An off-centre donor in a flat parabolic dot and a perpendicular magnetic field

The confinement has ω_x = 1 and ω_y = 1, and B = 1 lies along z. In effective atomic units and without spin, H = ½(p + A)² + ½(x − 3)² + ½y² − 1/r, with A = (−½y, ½x). Enclose E, the lowest level, in the 2D continuum.

Bounds, including intermediate ones, are rounded outwards (lower ones down, upper ones up). Gaps and percentages come from the printed numbers.

Expanded, H = H₀ − 1/r with H₀ = ½p² + 0.625r² − 3x + ½L_z + 4.5. Its normal modes have Ω⁴ − 3Ω² + 1 = 0, or Ω = 0.6180 and 1.618. So its spectrum starts at E₀ ≈ 1.118.

By the diamagnetic inequality, 0.47(p + A)² − 1/r ≥ −2/0.94. The rest of H is at least 0.2467, so E ≥ −1.8810. Giving 0.245p² to the attraction puts its level n = 1/2 at −2/0.49. Then H₀ − 0.245p² has Ω⁴ − 1.775Ω² + 0.15016 = 0, or Ω = 0.29844 and 1.2984; and a classical minimum of −441/310, so it's at least −0.6242. Together, E ≥ −4.7059. From above, the trial function e^(−λr) with n, m = 1/2, 0 has ⟨H⟩ = 0.5λ² − 2λ + 4.5 + 0.9375/λ², and λ = 2.2 gives E ≤ 2.7137.

To prove E ≥ ε, show that H − ε has no negative eigenvalue. For a share t of the kinetic energy, write H − ε = [t(p² + λ²)/2 − 1/r] + W. The bracket is diagonal in the Sturmians, which are Coulomb functions with the common exponent λ and ⟨1/r⟩ = 1. Its entries are tλn − 1, with n = radial nodes + |m| + ½, so only the first few are negative. If W ≥ 0, then W ≥ WP(PWP)⁻¹PW for any projector P (Aronszajn), and with P on a few Sturmians that leaves a finite matrix. For one function φ, with w = ⟨s, Wφ⟩ on each Sturmian s, the determinant changes sign, so that one negative eigenvalue is lifted, if ⟨φ, Wφ⟩ + Σw²/(tλn − 1) < 0. Sturmians left out of a table have w = 0.

Take t = 0.24, λ = 3 and ε = −0.5. Then H₀ − 0.12p² has Ω⁴ − 2.4Ω² + 0.49 = 0, or Ω = 0.474679 and 1.47468; and a classical minimum of −27/70, so it's at least 0.58896. That is at least ε + tλ²/2 = 0.58, so W ≥ 0. For the single Sturmian φ with n, m = 1/2, 0, which L_z annihilates,
  Wφ = [1.14/r + 0.5 + 0.625r² − 3x]φ.
The table has each operator's element between s and φ at λ = 1. By scaling, w is their sum with the weights 0.5/3 ≈ 0.16667, 0.625/3³ ≈ 0.023148 and −3/3² ≈ −0.33333, plus 1.14 for s = φ.
s (n, m) | overlap | r² | x | w | tλn − 1 | w²/(tλn − 1)
1/2, 0 | 1/2 | 3/4 | 0 | 1.241 | −0.64 | −2.406
3/2, 0 | −1/2 | −9/4 | 0 | −0.1354 | 0.08 | 0.2292
3/2, 1 | 0 | 0 | 3√2/8 | −0.1768 | 0.08 | 0.3907
3/2, −1 | 0 | 0 | 3√2/8 | −0.1768 | 0.08 | 0.3907
5/2, 0 | 0 | 9/4 | 0 | 0.05208 | 0.8 | 0.0034
5/2, 1 | 0 | 0 | −√6/8 | 0.1021 | 0.8 | 0.01303
5/2, −1 | 0 | 0 | −√6/8 | 0.1021 | 0.8 | 0.01303
7/2, 0 | 0 | −3/4 | 0 | −0.01736 | 1.52 | 2.0e-4
The last column and ⟨φ, Wφ⟩ = 1.241 add up to −0.12 < 0. That lifts the bracket's only negative entry, so E ≥ −0.5.

Now P takes all Sturmians with n ≤ N. The upper bound is Rayleigh–Ritz's in the same shells, with its own λ, and both are checked in interval arithmetic.
N | functions | λ | t | lower | upper | gap/binding | seconds, given λ
1/2 | 1 | 3 | 0.24 | −0.5 | 2.8 | 9.4 | 0.01
3/2 | 4 | 2.7 | 0.16 | 0.21 | 2.3 | 5.9 | 0.01
5/2 | 9 | 2.7 | 0.12 | 0.45 | 1.9 | 4.1 | 0.01
9/2 | 25 | 2.7 | 0.081 | 0.667 | 1.32 | 1.9 | 0.02
13/2 | 49 | 3 | 0.062 | 0.728 | 1.02 | 0.83 | 0.02
19/2 | 100 | 3 | 0.0573 | 0.7577 | 0.821 | 0.18 | 0.06
27/2 | 196 | 4 | 0.0362 | 0.76468 | 0.7689 | 0.012 | 0.2
39/2 | 400 | 5 | 0.02479 | 0.765433 | 0.765476 | 1.2e-4 | 1
51/2 | 676 | 5 | 0.02478 | 0.76546502 | 0.76546538 | 1.0e-6 | 4
With E₀ ≈ 1.118033989, the binding energy obeys 0.35256860 ≤ E₀ − E ≤ 0.35256897, and relative gaps use its lower end. The earlier lower bounds fall short of the best upper one by 751% (diamagnetic inequality), 1550% (shared kinetic energy) and 359% (one-function projection). For a host like ZnO (mass 0.27, permittivity 8) the energy unit is 115 meV, so this level lies about 40.5 meV below E₀ at 268 T.

Perturbation theory from −2 adds 303/64 at first order, and −0.06065 (|m| = 0) and −189/256 (|m| = 1) at second order. Its total, 1.94, is above the best upper bound by 333% of the binding energy.

Keeping only the lowest angular momenta, at N = 27/2 and the same λ, with t searched afresh:
max abs(m) | its weight in ψ at N = 51/2 (uncertified) | lower | upper
0 | 0.0383 | −0.7 | 2.8
1 | 0.0928 | 0.12 | 2.2
2 | 0.1312 | 0.40 | 1.77
3 | 0.1620 | 0.56 | 1.46
4 | 0.1667 | 0.65 | 1.24

The best Ritz function's moments (uncertified), with the first trial's in brackets, are ⟨1/r⟩ ≈ 0.366 (4.40), ⟨x²⟩ ≈ 8.65 (0.155), ⟨y²⟩ ≈ 0.435 (0.155), ⟨x⟩ ≈ 2.86 (0) and ⟨L_z⟩ ≈ −4.09 (0).

Varying a factor on the confining frequencies:
factor | E₀ | binding at least | at most
0.3 | 0.5831 | 2.12281 | 2.12283
0.7 | 0.8602 | 0.68319 | 0.68320
1 | 1.118 | 0.35256 | 0.35257
1.4 | 1.487 | 0.34415 | 0.34430

The lowest level of H + gx is concave in g, and its slope is the mean ⟨x⟩. So the chords between lower bounds at ±g and E ≤ 0.76546538 enclose that mean.
g | lower at g | lower at −g | mean ≥ | ≤
0.9 | 2.42283202 | −2.25053500 | 1.8 | 3.4
0.09 | 1.01788295 | 0.50360641 | 2.80 | 2.91
0.009 | 0.79113793 | 0.73969796 | 2.852 | 2.864